What does it cost to align the spins of Tm³⁹⁺?

Tm³⁹⁺ (zinc-like thulium) has 30 electrons and a fixed nucleus, with H = Σᵢ(−½∇ᵢ² − 69/rᵢ) + W (continuum, nonrelativistic, atomic units), where W sums 1/rᵢⱼ over 435 pairs. Bound the lowest energy E(S) at total spin S = 0, 2, 5, 7, 9, 10, 11, 14 and 15, and compare it with the ground state's, E₀.

Bounds, including those on the percentage cost of full polarization, are rounded outwards (lower ones down, upper ones up). Gaps and percentages come from the printed numbers.

The Hartree–Fock determinant [Ar] 3d¹⁰ 4s² ¹S gives E₀ ≤ −12004. A multiplet of spin S or more has a component with 15 + S electrons up and 15 − S down, which fill levels separately. Without W, shell n holds n² of each at −2380.5/n²:

S | up, by shell | down, by shell | Σ 1/(2n²) | E(S) ≥
0 | 1 + 4 + 9 + 1 | 1 + 4 + 9 + 1 | 49/16 | −14581
2 | 1 + 4 + 9 + 3 | 1 + 4 + 8 | 875/288 | −14465
5 | 1 + 4 + 9 + 6 | 1 + 4 + 5 | 427/144 | −14118
7 | 1 + 4 + 9 + 8 | 1 + 4 + 3 | 35/12 | −13887
9 | 1 + 4 + 9 + 10 | 1 + 4 + 1 | 413/144 | −13655
10 | 1 + 4 + 9 + 11 | 1 + 4 | 91/32 | −13540
11 | 1 + 4 + 9 + 12 | 1 + 3 | 11/4 | −13093
14 | 1 + 4 + 9 + 15 | 1 | 79/32 | −11754
15 | 1 + 4 + 9 + 16 | 0 | 2 | −9522

This already excludes S ≥ 14 for the ground state. Smearing the 30 electrons to Gaussians of width s lowers their repulsion, and their difference from a screening charge (charges q shaped like exp(−r²/a²)) has a positive Coulomb energy. Dropping that square gives Onsager's inequality W ≥ Σᵢu(rᵢ) − D, with u(r) = maxₛ[Σq erf(r/√(a² + s²))/r − 1/(√(2π)s)] and D = ΣΣqq′/√(π(a² + a′²)). That leaves independent electrons, whose lowest levels we add up. In −½∇² − 69/r + u with no condition on the spin, (q, a) = (1.7, 0.021), (5.8, 0.061), (16.3, 0.16), (6.2, 0.32) gives D ≤ 2454.89 and, per electron, the lower bounds 1s² −2111.82, 2s² −399.80, 2p⁶ −386.48, 3s² −137.65, 3p⁶ −131.52, 3d¹⁰ −120.00, 4s² −67.50, so E₀ ≥ −9741.54 − 2454.89 ≥ −12197.

Refitting the screening for each S, and taking a determinant of that spin, brackets each excitation energy:

S | determinant | E(S) ≤ | E(S) ≥ | E(S) − E₀
0 | [Ar] 3d¹⁰ 4s² | −12004 | −12197 | 0 to 193
2 | [Ar] 3d⁹ 4s 4p² | −11949 | −12138 | 0 to 248
5 | [Ar] 3d⁶ 4s 4p³ 4d² | −11775 | −11954 | 50 to 422
7 | [Ne] 3s² 3p⁵ 3d⁵ 4s 4p³ 4d⁴ | −11641 | −11813 | 191 to 556
9 | [Ne] 3s² 3p³ 3d⁵ 4s 4p³ 4d⁵ 4f | −11490 | −11653 | 351 to 707
10 | [Ne] 3s 3p³ 3d⁵ 4s 4p³ 4d⁵ 4f² | −11406 | −11564 | 440 to 791
11 | 1s² 2s² 2p⁵ 3s 3p³ 3d⁵ 4s 4p³ 4d⁵ 4f³ | −11066 | −11213 | 791 to 1131
14 | 1s² 2s 2p³ 3s 3p³ 3d⁵ 4s 4p³ 4d⁵ 4f⁶ | −10000 | −10115 | 1889 to 2197
15 | 1s 2s 2p³ 3s 3p³ 3d⁵ 4s 4p³ 4d⁵ 4f⁷ | −7896 | −7987 | 4017 to 4301

Here are the certificates for four of these rows. For S = 2, (q, a) = (1.7, 0.021), (5.8, 0.061), (15.7, 0.16), (6.8, 0.34) and D ≤ 2390.62 (the unrounded sum of self-energies near 54.9, 220, 615, 54.3 and cross terms near 172, 187, 38.3, 600, 129, 321). For S = 5, (q, a) = (1.7, 0.021), (6.1, 0.061), (13.3, 0.16), (8.9, 0.37) and D ≤ 2239.59 (the unrounded sum of self-energies near 54.9, 243, 441, 85.4 and cross terms near 181, 158, 46.1, 535, 163, 331). For S = 10, (q, a) = (1.6, 0.021), (5.7, 0.06), (9.2, 0.14), (13.4, 0.36) and D ≤ 2035.90 (the unrounded sum of self-energies near 48.6, 216, 241, 199 and cross terms near 162, 117, 67.1, 388, 236, 360). For S = 15, (q, a) = (2.3, 0.039), (7.7, 0.12), (19.8, 0.32) and D ≤ 1561.13 (the unrounded sum of self-energies near 54.1, 197, 489 and cross terms near 158, 159, 503). Lower bounds on the filled levels:

subshell | S = 2 | S = 5 | S = 10 | S = 15
1s | 1↑ 1↓ −2115.28 | 1↑ 1↓ −2122.30 | 1↑ 1↓ −2136.03 | 1↑ −2205.47
2s | 1↑ 1↓ −402.72 | 1↑ 1↓ −409.75 | 1↑ 1↓ −419.89 | 1↑ −451.72
2p | 3↑ 3↓ −389.53 | 3↑ 3↓ −396.68 | 3↑ 3↓ −407.41 | 3↑ −444.93
3s | 1↑ 1↓ −139.23 | 1↑ 1↓ −143.36 | 1↑ −148.89 | 1↑ −158.92
3p | 3↑ 3↓ −133.20 | 3↑ 3↓ −137.57 | 3↑ −143.47 | 3↑ −154.98
3d | 5↑ 4↓ −121.94 | 5↑ 1↓ −127.03 | 5↑ −133.80 | 5↑ −147.20
4s | 1↑ −68.07 | 1↑ −69.58 | 1↑ −71.59 | 1↑ −74.58
4p | 2↑ −65.43 | 3↑ −67.00 | 3↑ −69.12 | 3↑ −72.48
4d | empty | 2↑ −62.50 | 5↑ −64.82 | 5↑ −68.40
4f | empty | empty | 2↑ −59.92 | 7↑ −62.73

So E(2) ≥ −9747.23 − 2390.62 ≥ −12138, E(5) ≥ −9714.08 − 2239.59 ≥ −11954, E(10) ≥ −9527.49 − 2035.90 ≥ −11564 and E(15) ≥ −6424.97 − 1561.13 ≥ −7987. As −11954 > −12004, every ground state of Tm³⁹⁺ has S ≤ 4. S = 2 is not excluded: its determinant is 55 above the best one, but its gap is 189. Between neighbouring rows the bounds prove E(10) < E(11), E(11) < E(14) and E(14) < E(15).

Each gap, split by evaluating the steps in the determinant, against its exchange energy X (uncertified):

S | gap | smearing loss | dropped square | the rest | X | gap/X
0 | 193 | 85 | 105 | 3 | 207 | 0.93
2 | 189 | 84 | 103 | 2 | 204 | 0.93
5 | 179 | 78 | 98 | 3 | 197 | 0.91
7 | 172 | 75 | 94 | 3 | 195 | 0.88
9 | 163 | 70 | 90 | 3 | 194 | 0.84
10 | 158 | 68 | 87 | 3 | 195 | 0.81
11 | 147 | 64 | 82 | 1 | 189 | 0.78
14 | 115 | 48 | 65 | 2 | 180 | 0.64
15 | 91 | 34 | 55 | 2 | 165 | 0.55

From S = 0 to 15 the antiparallel pairs, which no Fermi hole keeps apart, go from 225 to 0, and the smearing loss from 41% to 21% of X. Full polarization costs between 33.4% and 35.3% of the total binding energy.